Traces of powers of H for a cluster–Ising model on an open chain of three sites

Each site has a spin ½ with Pauli matrices X, Y, Z, and a string is a product of these. From symmetries and four moments of the spectrum, bound the lowest eigenvalue E₀ of
  (a) H = −2X₁Z₂ − 2Z₁X₂Z₃ − 2Z₂X₃ − Z₁Z₂ − Z₂Z₃
  (b) H = −X₁Z₂ − Z₁X₂Z₃ − Z₂X₃ − X₁X₂ − X₂X₃
  (c) H = −2X₁Z₂ − 2Z₁X₂Z₃ − 2Z₂X₃ + X₁X₂ + X₂X₃

Bounds are rounded outwards (lower ones down, upper ones up). Percentages come from the rounded numbers as printed.

(a) Let τ be the trace divided by 8, which picks out the constant term. Then τ(H) = 0 and τ(H²) = 4 + 4 + 4 + 1 + 1 = 14. The commuting pairs give
  2(−2X₁Z₂)(−2Z₁X₂Z₃) = 8Y₁Y₂Z₃
  2(−2X₁Z₂)(−2Z₂X₃) = 8X₁X₃
  2(−2X₁Z₂)(−Z₂Z₃) = 4X₁Z₃
  2(−2Z₁X₂Z₃)(−2Z₂X₃) = 8Z₁Y₂Y₃
  2(−2Z₂X₃)(−Z₁Z₂) = 4Z₁X₃
  2(−Z₁Z₂)(−Z₂Z₃) = 2Z₁Z₃
so H² = 14 + 8Y₁Y₂Z₃ + 8X₁X₃ + 4X₁Z₃ + 8Z₁Y₂Y₃ + 4Z₁X₃ + 2Z₁Z₃. Pairing equal strings, τ(H³) = 0 and τ(H⁴) = 14² + 8² + 8² + 4² + 8² + 4² + 2² = 424.

By Samuelson's inequality, a value taken by a fraction w of a list is within √(variance·(1/w − 1)) of its mean. With w = 1/8, E₀ ≥ −√(14·7) = −7√2 ≥ −9.8995.

The string Y₂ anticommutes with every term, so −E₀ is a level of equal multiplicity, and E₀² fills at least 1/4 of the spectrum of H². For H², the variance is τ(H⁴) − τ(H²)². Here the mean is 14 and the variance is 424 − 196 = 228. So E₀² ≤ 14 + √(228·3) = 14 + 6√19, and E₀ ≥ −6.3367.

The best mixed state proportional to (H − b)² has as its energy the lower root of τ(H²)x² − τ(H³)x − τ(H²)². From 14x² − 196 = 0, E₀ ≤ −√14 ≤ −3.7416. To do better, take the state (unnormalized, with Z = 1 on ↑):
  5|↑↑↑⟩ + 4|↑↑↓⟩ + 3|↑↓↑⟩ − 4|↑↓↓⟩ + 4|↓↑↑⟩ + 3|↓↑↓⟩ − 4|↓↓↑⟩ + 5|↓↓↓⟩ on sites 1, 2 and 3, with ⟨X₁Z₂⟩ = ⟨Z₂X₃⟩ = 32/33, ⟨Z₁Z₂⟩ = ⟨Z₂Z₃⟩ = 8/33, ⟨Z₁X₂Z₃⟩ = 31/33
This gives ⟨H⟩ = −2·(32/33) − 2·(31/33) − 2·(32/33) − 8/33 − 8/33 = −206/33 ≤ −6.2424.

Hence −6.3367 ≤ E₀ ≤ −6.2424, a gap of 1.5% of the trial energy's depth below the spectrum's mean (at 0). Numerically (uncertified) E₀ ≈ −6.2498, so the lower bound has 92% of the slack.

(b) Here τ(H²) = 1 + 1 + 1 + 1 + 1 = 5. The commuting pairs give
  2(−X₁Z₂)(−Z₁X₂Z₃) = 2Y₁Y₂Z₃
  2(−X₁Z₂)(−Z₂X₃) = 2X₁X₃
  2(−Z₁X₂Z₃)(−Z₂X₃) = 2Z₁Y₂Y₃
  2(−X₁X₂)(−X₂X₃) = 2X₁X₃
so H² = 5 + 2Y₁Y₂Z₃ + 4X₁X₃ + 2Z₁Y₂Y₃. Pairing equal strings, τ(H³) = 0 and τ(H⁴) = 5² + 2² + 4² + 2² = 49.

With w = 1/8, E₀ ≥ −√(5·7) = −√35 ≥ −5.9161.

The string Y₂ anticommutes with every term, so E₀² fills at least 1/4 of the spectrum of H². Here the mean is 5 and the variance is 49 − 25 = 24. So E₀² ≤ 5 + √(24·3) = 5 + 6√2, and E₀ ≥ −3.6723.

From 5x² − 25 = 0, E₀ ≤ −√5 ≤ −2.2360. To do better, take the state:
  |↑↑↑⟩ + 2|↑↑↓⟩ + 2|↑↓↑⟩ − |↑↓↓⟩ + 2|↓↑↑⟩ + |↓↑↓⟩ − |↓↓↑⟩ + 2|↓↓↓⟩ on sites 1, 2 and 3, with ⟨X₁X₂⟩ = ⟨X₂X₃⟩ = 3/5, ⟨X₁Z₂⟩ = ⟨Z₂X₃⟩ = ⟨Z₁X₂Z₃⟩ = 4/5
This gives ⟨H⟩ = −4/5 − 4/5 − 4/5 − 3/5 − 3/5 = −18/5 = −3.6.

Hence −3.6723 ≤ E₀ ≤ −3.6, a gap of 2.0% of the trial energy's depth below the spectrum's mean (at 0). Numerically E₀ ≈ −3.6056, so the lower bound has 92% of the slack.

(c) Here τ(H²) = 4 + 4 + 4 + 1 + 1 = 14. The commuting pairs give
  2(−2X₁Z₂)(−2Z₁X₂Z₃) = 8Y₁Y₂Z₃
  2(−2X₁Z₂)(−2Z₂X₃) = 8X₁X₃
  2(−2Z₁X₂Z₃)(−2Z₂X₃) = 8Z₁Y₂Y₃
  2(X₁X₂)(X₂X₃) = 2X₁X₃
so H² = 14 + 8Y₁Y₂Z₃ + 10X₁X₃ + 8Z₁Y₂Y₃. Pairing equal strings, τ(H³) = 0 and τ(H⁴) = 14² + 8² + 10² + 8² = 424.

With w = 1/8, E₀ ≥ −√(14·7) = −7√2 ≥ −9.8995.

The string Y₂ anticommutes with every term, so E₀² fills at least 1/4 of the spectrum of H². Here the mean is 14 and the variance is 424 − 196 = 228. So E₀² ≤ 14 + √(228·3) = 14 + 6√19, and E₀ ≥ −6.3367.

From 14x² − 196 = 0, E₀ ≤ −√14 ≤ −3.7416. To do better, take the state:
  4|↑↑↑⟩ + 3|↑↑↓⟩ + 3|↑↓↑⟩ − 4|↑↓↓⟩ + 3|↓↑↑⟩ + 4|↓↑↓⟩ − 4|↓↓↑⟩ + 3|↓↓↓⟩ on sites 1, 2 and 3, with ⟨X₁X₂⟩ = ⟨X₂X₃⟩ = −7/25, ⟨X₁Z₂⟩ = ⟨Z₂X₃⟩ = ⟨Z₁X₂Z₃⟩ = 24/25
This gives ⟨H⟩ = −2·(24/25) − 2·(24/25) − 2·(24/25) − 7/25 − 7/25 = −6.32.

Hence −6.3367 ≤ E₀ ≤ −6.32, a gap of 0.26% of the trial energy's depth below the spectrum's mean (at 0). Numerically E₀ ≈ −6.3246, so the lower bound has 72% of the slack.